Ground-state conditions that use the Hamiltonian: 4 electrons in 6 orbitals of the singlet [B]C with its B–C bond stretched to 2.60 Å

The singlet CH₃B (SMILES [B]C), with its B–C bond stretched from 1.51 to 2.60 Å. Its heavy atoms lie along y. Bond lengths in Å: C–H4 1.09. We keep 4 electrons in 6 localized RHF/6-31G orbitals, and freeze the other 10. Filled in the mean field: 1 = σ(C–H4), 2 = σ(B–C). Empty: 3 = px(B), 4 = pz(B), 5 = σ*(B–C), 6 = σ*(C–H4).

H = Σ h_pq E_pq + ½ Σ (pq|rs)(E_pq E_rs − δ_qr E_ps), where E_pq = a_p†a_q + b_p†b_q, and a and b annihilate up and down electrons. Our bounds are for this finite model, defined by these rounded integrals, with h_pq = h_qp, (pq|rs) = (qp|rs) = (rs|pq) and all others zero. Repulsion integrals under 3 were replaced by their mean field. All energies are in millihartree.
h11 = −1992, h22 = −1465, h33 = −861, h44 = −859, h55 = −1148, h66 = −1133, h12 = −103, h13 = −18, h15 = 18, h16 = −123, h23 = 8, h25 = 300, h26 = −44, h35 = 6, h36 = 15, h56 = 31
(11|11) = 676, (11|22) = 350, (11|33) = 176, (11|44) = 175, (11|55) = 315, (11|66) = 628, (22|22) = 445, (22|33) = 298, (22|44) = 298, (22|55) = 409, (22|66) = 352, (33|33) = 481, (33|44) = 431, (33|55) = 358, (33|66) = 175, (44|44) = 481, (44|55) = 358, (44|66) = 173, (55|55) = 429, (55|66) = 318, (66|66) = 631
(12|12) = 19, (15|15) = 16, (16|16) = 157, (23|23) = 10, (24|24) = 10, (25|25) = 137, (26|26) = 17, (34|34) = 25, (35|35) = 19, (45|45) = 19, (56|56) = 15
(11|12) = 13, (11|13) = 18, (11|15) = 7, (11|16) = −6, (11|23) = −4, (11|25) = −126, (11|26) = 27, (11|35) = −3, (11|56) = −8, (22|12) = 22, (22|15) = −18, (22|16) = 71, (22|25) = −63, (22|26) = 3, (33|12) = 3, (33|13) = −7, (33|15) = −14, (33|16) = 15, (33|25) = 100, (44|12) = 3, (44|13) = −6, (44|15) = −14, (44|16) = 16, (44|25) = 100, (55|12) = 14, (55|15) = −15, (55|16) = 66, (55|25) = −8, (55|36) = 3, (66|12) = 8, (66|13) = 17, (66|15) = 9, (66|16) = −15, (66|23) = −3, (66|25) = −130, (66|26) = 20, (66|56) = −3
(12|15) = −16, (12|16) = 13, (12|25) = −11, (12|26) = 13, (12|56) = −13, (13|25) = −7, (15|16) = −8, (15|26) = −11, (15|56) = 12, (16|25) = −45, (16|26) = −7, (16|36) = 6, (16|56) = 8, (23|35) = 13, (24|45) = 13, (25|26) = −3, (26|56) = −15

We want to raise a lower bound on the energy E of the lowest singlet by using that it is an eigenstate, and not just any state. The variational 2-RDM (two-electron reduced density matrix) lower bound, or bootstrap, is a semidefinite program. Its unknowns are the one- and two-body moments (expectation values), and it minimizes ⟨H⟩ under conditions that the true state meets. The moments that it finds, the minimizer, need not be those of any state. They can be taken real, and averaged over spin rotations and the changes of orbitals' signs that leave H unchanged. They obey the sum rules ⟨N⟩ = 4, ⟨E_pq N⟩ = 4⟨E_pq⟩ and ⟨S²⟩ = 0, with ⟨b_p†a_q S₊⟩ = 0 since S₊ = Σ a_p†b_p annihilates a singlet. The usual conditions are ⟨O†O⟩ ≥ 0 for every O that removes two electrons (the P condition), adds two (Q) or moves one (G), and each splits into a singlet and a triplet block by the spin of O. We first tried the removal, attachment and spin-flip conditions below on top of P, Q and G, with thresholds just under the exact ones, but together they closed under 1% of the gap. So, to give them more to do, we start with Q and G alone. At each step we try further conditions, going on to larger ones, up to a limit, if none gains much. We shortlist them by their results, and from that list keep the cheapest that gains at least half as much as the best.

For orbital 1, say, α1 = a1†a1, β1 = b1†b1, α1′ = 1 − α1, n1 = E11, m1 = 2 − n1, S1 is its spin, and z1, s1 and d1 project on zero, single and double occupation. A configuration lists the number of electrons in each orbital. The upper bound comes from a trial state, here the lowest singlet eigenvector, at −4486.566. Its main configurations, with their weights rounded down, are 220000 91.9%, 200020 6.6%, 020002 0.77%, 210010 0.25%, 110011 0.21%, 110020 0.06%. Numbers are computed in floating point unless they are called proved. Proved bounds are rounded outwards. Unproved energies and gains can be off by 1 in their last digit, as we round them so that they add up. Working uses the printed numbers, an expectation value given without working uses the unrounded moments, and a 0 may be a small number rounded.

If O takes the state into sectors whose energies are all at least E + Δ, then ⟨O†[H, O]⟩ ≥ Δ⟨O†O⟩. With O a combination of single annihilators (removal) or creators (attachment), this is a matrix condition on the two-body moments, as in the extended Koopmans theorem. For spin flips, O is a combination of the a_p†b_q, and we add the same inequality for O†, which cancels the three-body terms.

We need proved thresholds Δ. The trial state proves E ≤ −4486.565, and P, Q and G prove these bounds on the neighbouring sectors, all rounded outwards.
Removing an electron gives a doublet, at least −4143.901. So removal energies are at least −4143.901 − (−4486.565) ≥ 342.
Adding an electron gives a doublet, at least −4432.056. So attachment energies are at least −4432.056 − (−4486.565) ≥ 54.
Flipping a spin gives a triplet, at least −4406.815. So spin-flip energies are at least −4406.815 − (−4486.565) ≥ 79.

Step 1. Q and G give −4493.871, which leaves a gap of 7.305. We show a few of the moments, rounded, in units of 10⁻⁴. We mostly pick ones that differ a lot from the trial state's, or that a test below depends on.
moment | meaning | trial state | minimizer
n3 | electrons in px(B) | 3 | 313
n4 | electrons in pz(B) | 2 | 301
n3n4 | electrons in px(B) times electrons in pz(B) | 0 | −355
S3·S4 | spin correlation of px(B) and pz(B) | 0 | −157
E43² | a pair from px(B) to pz(B) | 2 | −379
E52² | a pair from σ(B–C) to σ*(B–C) | −4984 | −5159
E61² | a pair from σ(C–H4) to σ*(C–H4) | −1820 | −2041
Against the trial state, the minimizer changes the terms of H that move no electrons by +8.29. Among the others, it saves most on moving a pair from σ(C–H4) to σ*(C–H4) (−3.48), then a pair from σ(B–C) to σ*(B–C) (−2.40), then a pair from σ(B–C) to σ*(C–H4) (−2.40).

The largest Δ at which each condition holds in the trial state is 346 for removal, 94 for attachment and 84 for spin flips, and in the minimizer 353, 101 and −47. That leaves out the eigenvectors of the right-hand side's matrix with eigenvalues under 0.0001.

At each step we search separately for broken removal, attachment and spin-flip inequalities, and reserve up to two numbered tests for them in this step, and up to one in each later step, even if other kinds of test promise more. To find the other numbered tests, we scan thousands of simple inequalities at the minimizer, and pick a few that it breaks, favouring short ones with a large estimated gain.

(1) This tests the energy of flipping a spin in px(B) and pz(B), with O = a3†b4 + a4†b3. We write out the commutator's largest terms, with the moments as plain numbers, and add the others last.
⟨[O†, [H, O]]⟩ = ⟨100 E43² + 50 n3n4 + (200/3) S3·S4 − 100 d4 + 7 E31E52 − 100 d3 + 7 E52E13 + …⟩ = 100(−0.0379) + 50(−0.0355) + (200/3)(−0.0157) − 100(0.0046) + 7(0.0595) − 100(0.0038) + 7(−0.0161) + 0.06 ≈ −7.09
⟨O†O + OO†⟩ = ⟨n3 + n4 − n3n4 + (4/3) S3·S4 − 2 E43²⟩ = 0.1516
With Δ = 79, ⟨[O†, [H, O]]⟩ − Δ⟨O†O + OO†⟩ = −7.09 − 79(0.1516) ≈ −19.07, which is impossible. The trial state gives 0.09.

(2) An odd number of electrons in px(B) and pz(B) leaves a net spin. With Y = n3 + n4 − 1 and T = S3 + S4 − 2 S6, Y + 2Tz is odd, so its square is at least 1, and averaging over rotations gives 3Y² + 4T² ≥ 3.
⟨Y²⟩ = ⟨1 − n3 − n4 + 2 d3 + 2 d4 + 2 n3n4⟩ = 10000 − 313 − 301 + 2(38) + 2(46) + 2(−355) = 8844
⟨T²⟩ = ⟨¾ s3 + ¾ s4 + 3 s6 + 2 S3·S4 − 4 S3·S6 − 4 S4·S6⟩ = ¾(238) + ¾(208) + 3(11) + 2(−157) − 4(4) − 4(1) = 33.5
⟨3Y² + 4T² − 3⟩ = 3(8844) + 4(33.5) − 30000 = −3334, which is impossible. The trial state gives 283.

Erdahl's T1 condition is ⟨O†O + OO†⟩ ≥ 0 for any sum O of products of three annihilators. The three-body terms cancel. Braces limit O to some orbitals. We can ask that a few orbitals have a positive reduced density matrix, with only the electron numbers and spins that the other orbitals can complete. Its higher moments are new unknowns, shared with any other condition on those orbitals.
A condition's cost is its number of Lagrange multipliers: one for an equation or inequality, and r(r + 1)/2 for each spin block with r rows, which makes 2034 for P, Q and G. Its least eigenvalue is that of its matrix at the current minimizer, in the moments' units, with a row for each distinct product of operators. Its gain is the rise in the bound when we add it and solve again. A density matrix has a row for each allowed state. Higher moments are chosen to make the least eigenvalue as large as possible, even where kept conditions share them.
To search for good orbitals for a type of condition, we estimate the gains of many choices, solve with up to three of the most promising, and list the best. Other candidates may just take the orbitals of a numbered test. In all we solve with 14 conditions, and list 10.
condition | cost | least eigenvalue | gain
(1) alone | 1 | – | 0.004
density matrix of {2,5} | 15 | −28 | 1.472
removal energies ≥ 342 | 21 | – | 0.000
attachment energies ≥ 54 | 21 | – | 0.000
T1 on {1,2,6} | 37 | −72 | 1.767
(2) for every choice of orbitals | 60 | – | 1.443
density matrix of {3,4,6} | 91 | −25 | 2.237
triplet P | 120 | −143 | 2.820
singlet P | 231 | −787 | 5.368
spin-flip energies ≥ 79 | 666 | – | 3.038
We keep triplet P, and the gap falls to 4.485.

Step 2.
moment | meaning | trial state | minimizer
m2 | holes in σ(B–C) | 1402 | 1699
n3 | electrons in px(B) | 3 | 100
n4 | electrons in pz(B) | 2 | 95
S4·S5 | spin correlation of pz(B) and σ*(B–C) | 0 | −29
E32E35 | electrons from σ(B–C) to px(B) and from σ*(B–C) to px(B) | −7 | −197

(3) This tests the energy of flipping a spin in pz(B), with O = a4†b4.
⟨[O†, [H, O]]⟩ = ⟨(152/3) S4·S5 − (104/3) E42E54 + (200/3) S3·S4 + (80/3) S2·S4 − (52/3) E52n4⟩ = (152/3)(−0.0029) − (104/3)(−0.004) + (200/3)(−0.0016) + (80/3)(−0.003) − (52/3)(−0.0041) ≈ −0.12
⟨O†O + OO†⟩ = ⟨n4 − 2 d4⟩ = 0.011
With Δ = 79, ⟨[O†, [H, O]]⟩ − Δ⟨O†O + OO†⟩ = −0.12 − 79(0.011) ≈ −0.99, which is impossible. The trial state gives 0.

(4) This tests the amplitude for moving two electrons from σ(B–C) and σ*(B–C) to px(B) with the P operators u = a2b5, v = a3b3 and w = a4b4.
⟨u†u⟩ = ⟨α2β5⟩ = ⟨½ n5 − ¼ m2n5 − ⅓ S2·S5⟩ = ½(1525) − ¼(2987) − ⅓(−36) = 27.75
⟨v†v⟩ = ⟨α3β3⟩ = ⟨d3⟩ = −10, which is already impossible
⟨w†w⟩ = ⟨α4β4⟩ = ⟨d4⟩ = −8, which is already impossible
⟨u†v⟩ = ⟨a3†b3†b5a2⟩ = ⟨½ E32E35⟩ = ½(−197) = −98.5
⟨u†w⟩ = ⟨a4†b4†b5a2⟩ = ⟨½ E42E45⟩ = ½(−193) = −96.5
⟨v†w⟩ = ⟨a4†b4†b3a3⟩ = ⟨½ E43²⟩ = ½(−75) = −37.5
For O = u + v + w, ⟨O†O⟩ = 27.75 + (−10) + (−8) + 2(−98.5) + 2(−96.5) + 2(−37.5) ≈ −455, which is impossible. The trial state gives 15.3.

The stability condition is ⟨[O†, [H, O]]⟩ ≥ 0 for every combination O of the E_pq, which keeps N and S and so can't lower the energy.
We solve with 13 conditions, and list 9.
condition | cost | least eigenvalue | gain
(3) alone | 1 | – | 0.219
(4) alone | 1 | – | 0.904
T1 on {1,2} | 3 | 9069 | 0.000
density matrix of {3,4} | 15 | −12 | 0.205
attachment energies ≥ 54 | 21 | – | 0.000
removal energies ≥ 342 | 21 | – | 0.000
singlet P | 231 | −470 | 3.161
spin-flip energies ≥ 79 | 666 | – | 0.992
stability condition | 666 | – | 0.000
We keep singlet P, and the gap falls to 1.324.

Step 3.
moment | meaning | trial state | minimizer
d6 | σ*(C–H4) doubly occupied | 85 | 95
m1m2 | holes in σ(C–H4) times holes in σ(B–C) | 57 | 107
m2n6 | holes in σ(B–C) times electrons in σ*(C–H4) | 54 | 102
E21E65 | electrons from σ(C–H4) to σ(B–C) and from σ*(B–C) to σ*(C–H4) | 286 | 367
E51E62 | electrons from σ(C–H4) to σ*(B–C) and from σ(B–C) to σ*(C–H4) | 121 | 226

T2 is like T1, but for products of a creator followed by two annihilators.
(5) This tests the amplitude for moving a pair from σ(B–C) to σ*(B–C) with the T2 operators u = b6†a1a6, v = b6†a2a5, w = b5†a2a6 and x = b2†a5a6, writing (u,v) for ⟨u†v + vu†⟩.
(u,u) = ⟨α1α6β6′ + α1′α6′β6⟩ = ⟨½ n6 − d6 + ⅔ S1·S6⟩ = 1
(v,v) = ⟨α2α5β6′ + α2′α5′β6⟩ = ⟨½ n5 − ¼ m2n5 + ¼ m2n6 − ¼ n5n6 + ⅓ S2·S5 + ⅓ S2·S6 + ⅓ S5·S6⟩ = 4
(w,w) = ⟨α2β5′α6 + α2′β5α6′⟩ = ⟨½ n6 + ¼ m2n5 − ¼ m2n6 − ¼ n5n6 + ⅓ S2·S5 + ⅓ S2·S6 + ⅓ S5·S6⟩ = 735
(x,x) = ⟨β2′α5α6 + β2α5′α6′⟩ = ⟨1 − ½ m2 − ½ n5 − ½ n6 + ¼ m2n5 + ¼ m2n6 + ¼ n5n6 + ⅓ S2·S5 + ⅓ S2·S6 + ⅓ S5·S6⟩ = 9219
(u,v) = ⟨a1†a6†a5a2⟩ = ⟨⅙ E12E65 − ⅙ E62E15⟩ = 0
(u,w) = ⟨−a2†b6†b5a1⟩ = ⟨−⅓ E21E65 − ⅙ E61E25⟩ = −75
(u,x) = ⟨−a5†b6†b2a1⟩ = ⟨−⅓ E51E62 − ⅙ E61E52⟩ = −212
(v,w) = ⟨−a6†b6†b5a5⟩ = ⟨−½ E65²⟩ = −59
(v,x) = ⟨a6†b6†b2a2⟩ = ⟨½ E62²⟩ = −167
(w,x) = ⟨−a5†b5†b2a2⟩ = ⟨−½ E52²⟩ = 2504
For O = 15u + 8v + 5w − x, (O,O) = 225(1) + 64(4) + 25(735) + 9219 + 240(0) + 150(−75) − 30(−212) + 80(−59) − 16(−167) − 10(2504) = −3903, which is impossible. The trial state gives 367.

(6) The spin of σ(B–C) can couple to σ*(C–H4) only while that holds one electron, and S2·S6 is −¾ in a singlet and ¼ in a triplet. So S2·S6 ≤ ¼ s6.
⟨¼ s6 − S2·S6⟩ = ¼(14) − 9 = −5.5, which is impossible. The trial state gives 1.2. Mixing in 5.5/6.7 ≈ 82% of the trial state would repair it, so alone it can close at most that much of the gap.

We solve with 13 conditions, and list 9.
condition | cost | least eigenvalue | gain
(5) alone | 1 | – | 0.511
(6) alone | 1 | – | 0.066
T1 on {1,2} | 3 | 9219 | 0.000
(5) with any coefficients | 10 | −13 | 0.547
density matrix of {2,6} | 15 | −3.1 | 0.071
attachment energies ≥ 54 | 21 | – | 0.000
removal energies ≥ 342 | 21 | – | 0.000
density matrix of {1,5,6} | 91 | −1.2 | 0.495
spin-flip energies ≥ 79 | 666 | – | 0.001
The last addition has cut the gain of spin-flip energies ≥ 79 from 0.992 to 0.001. We keep (5) alone, and the gap falls to 0.813.

Step 4.
moment | meaning | trial state | minimizer
n3 | electrons in px(B) | 3 | 15
m1m2 | holes in σ(C–H4) times holes in σ(B–C) | 57 | 91
E61² | a pair from σ(C–H4) to σ*(C–H4) | −1820 | −1847
E61E52 | electrons from σ(C–H4) to σ*(C–H4) and from σ(B–C) to σ*(B–C) | 718 | 838
E62E15 | electrons from σ(B–C) to σ*(C–H4) and from σ*(B–C) to σ(C–H4) | 1 | 12
Against the trial state, the minimizer changes the terms of H that move no electrons by +1.31. Among the others, it saves most on moving two electrons from σ(C–H4) and σ(B–C) to σ*(B–C) and σ*(C–H4) (−1.05), then a pair from σ(C–H4) to σ*(C–H4) (−0.43).

(7) This tests the amplitude for moving two electrons from σ(B–C) and σ*(B–C) to σ(C–H4) and σ*(C–H4) with the T2 operators u = b6†a5a6, v = b2†a1a6, w = b2†a2a5 and x = b5†a2a5.
(u,u) = ⟨α5α6β6′ + α5′α6′β6⟩ = ⟨½ n6 − d6 + ⅔ S5·S6⟩ = 2
(v,v) = ⟨α1β2′α6 + α1′β2α6′⟩ = ⟨½ m1 − ¼ m1m2 − ¼ m1n6 + ¼ m2n6 + ⅓ S1·S2 + ⅓ S1·S6 + ⅓ S2·S6⟩ = 4
(w,w) = ⟨α2β2′α5 + α2′β2α5′⟩ = ⟨½ m2 − z2 + ⅔ S2·S5⟩ = 7
(x,x) = ⟨α2α5β5′ + α2′α5′β5⟩ = ⟨½ n5 − d5 + ⅔ S2·S5⟩ = 5
(u,v) = ⟨−a1†b6†b2a5⟩ = ⟨−⅙ E12E65 − ⅓ E62E15⟩ = −6
(u,w) = ⟨a2†b6†b2a6⟩ = ⟨−⅔ S2·S6⟩ = −5
(u,x) = ⟨a6†b5†b6a2⟩ = ⟨⅙ E52n6 + ⅓ E62E56⟩ = 5
(v,w) = ⟨a1†a6†a5a2⟩ = ⟨⅙ E12E65 − ⅙ E62E15⟩ = 0
(v,x) = 0
(w,x) = ⟨b5†b2α2′ − b5†b2α5⟩ = ⟨−½ E52n5 + ½ E52m2⟩ = 0
For O = 3u + 2v + w − x, (O,O) = 9(2) + 4(4) + 7 + 5 + 12(−6) + 6(−5) − 6(5) + 4(0) − 4(0) − 2(0) = −86, which is impossible. The trial state gives 9.6.

Three sets in braces give the orbitals for each of O's three factors.
We solve with 18 conditions, and list 10.
condition | cost | least eigenvalue | gain
(7) with any coefficients | 10 | −5.5 | 0.032
(5) with any coefficients | 10 | −1.4 | 0.036
removal energies ≥ 342 | 21 | – | 0.000
attachment energies ≥ 54 | 21 | – | 0.000
T1 on {1,2,6} | 37 | −4.8 | 0.035
density matrix of {1,5,6} | 91 | −1.0 | 0.140
T1 on {1,2}{1,5,6}{2,5,6} | 181 | −16 | 0.322
T1 on {1,2,5,6} | 220 | −18 | 0.422
T2 on {2,5,6}†{1,6}{2,6} | 276 | −11 | 0.124
spin-flip energies ≥ 79 | 666 | – | 0.002
We keep T1 on {1,2}{1,5,6}{2,5,6}, and the gap falls to 0.491.

Step 5. The unit is now 10⁻⁵.
moment | meaning | trial state | minimizer
n3 | electrons in px(B) | 31 | 143
m1n3 | holes in σ(C–H4) times electrons in px(B) | 15 | 165
S5·S6 | spin correlation of σ*(B–C) and σ*(C–H4) | −141 | −170
E52n5 | an electron from σ(B–C) to σ*(B–C), times electrons in σ*(B–C) | −1865 | −1830
E61E52 | electrons from σ(C–H4) to σ*(C–H4) and from σ(B–C) to σ*(B–C) | 7181 | 7799

(8) This tests the amplitude for moving an electron from σ(B–C) to σ*(B–C) with the T2 operators u = b5†a2a5, v = b6†a2a6, w = b6†a5a6 and x = b2†a2a5.
(u,u) = ⟨α2α5β5′ + α2′α5′β5⟩ = ⟨½ n5 − d5 + ⅔ S2·S5⟩ = 72
(v,v) = ⟨α2α6β6′ + α2′α6′β6⟩ = ⟨½ n6 − d6 + ⅔ S2·S6⟩ = 165
(w,w) = ⟨α5α6β6′ + α5′α6′β6⟩ = ⟨½ n6 − d6 + ⅔ S5·S6⟩ = 13
(x,x) = ⟨α2β2′α5 + α2′β2α5′⟩ = ⟨½ m2 − z2 + ⅔ S2·S5⟩ = 97
(u,v) = ⟨−a5†b6†b5a6⟩ = ⟨⅔ S5·S6⟩ = −113
(u,w) = ⟨a6†b5†b6a2⟩ = ⟨⅙ E52n6 + ⅓ E62E56⟩ = −4
(u,x) = ⟨b5†b2α2′ − b5†b2α5⟩ = ⟨−½ E52n5 + ½ E52m2⟩ = −14
(v,w) = ⟨a5†a2α6 − a5†a2β6⟩ = ⟨−⅙ E52n6 − ⅓ E62E56⟩ = 4
(v,x) = ⟨−a5†b6†b2a6⟩ = ⟨−⅙ E52n6 − ⅓ E62E56⟩ = 4
(w,x) = ⟨a2†b6†b2a6⟩ = ⟨−⅔ S2·S6⟩ = −40
For O = 3u + 2v + 2w + x, (O,O) = 9(72) + 4(165) + 4(13) + 97 + 12(−113) + 12(−4) + 6(−14) + 8(4) + 4(4) + 4(−40) = −143, which is impossible. The trial state gives 120. So alone it can close at most 143/263 ≈ 54% of the gap.

Doublet or quartet limits O to that spin.
We solve with 13 conditions, and list 8.
condition | cost | least eigenvalue | gain
(8) alone | 1 | – | 0.020
removal energies ≥ 342 | 21 | – | 0.000
attachment energies ≥ 54 | 21 | – | 0.000
density matrix of {1,2,6} | 91 | −4.2 | 0.095
quartet T2 on {1,5,6}†{1,5,6}{2,5,6} | 171 | −28 | 0.140
T1 on {1,2,5,6} | 220 | −62 | 0.100
T1 on {1,6}{2,5}{1,2,3,5,6} | 336 | −66 | 0.162
spin-flip energies ≥ 79 | 666 | – | 0.002
We keep the density matrix of {1,2,6}, and the gap falls to 0.396.

How much does the threshold matter? The least spin-flip energy, from the sectors' lowest eigenvalues, is 83.2. We impose the spin-flip condition with several thresholds, valid or not.
Δ | bound at the start | with our other additions
−21 | −4492.460 | −4486.962
79 | −4490.833 | −4486.960
88 | −4490.026 | −4486.904
133 | over 100 above the trial state | over 100 above the trial state
183 | over 100 above the trial state | over 100 above the trial state
From Δ = 133 on, a result lies above the trial state's −4486.566. So a threshold that is only guessed can give a false bound.

T2′ extends T2 by letting each of its two squares add its own single annihilators, on any of the same orbitals, to O.
Our five additions cost 624. Leaving out each addition in turn would lose 0.136, 1.786, 0.000, 0.279 and 0.095. So (5) could now be dropped. For comparison, P, Q and G leave 1.324 alone, or 0.005 with all of T2′.

For the conditions that we kept, the Lagrange multipliers write H as a constant plus terms with nonnegative expectation values (a sum-of-squares certificate, too long to print). Rounding them and the trial state, checking in exact arithmetic and rounding the result outwards proves −4486.962 ≤ E ≤ −4486.565.
Evaluating the certificate in the trial state shows where the remaining gap is, rounded so as to add up: 0.017 in Q, 0.217 in G, 0.064 in triplet P, 0.026 in singlet P, 0.062 in T1 on {1,2}{1,5,6}{2,5,6} and 0.010 in the density matrix of {1,2,6}. The other condition has under 0.001.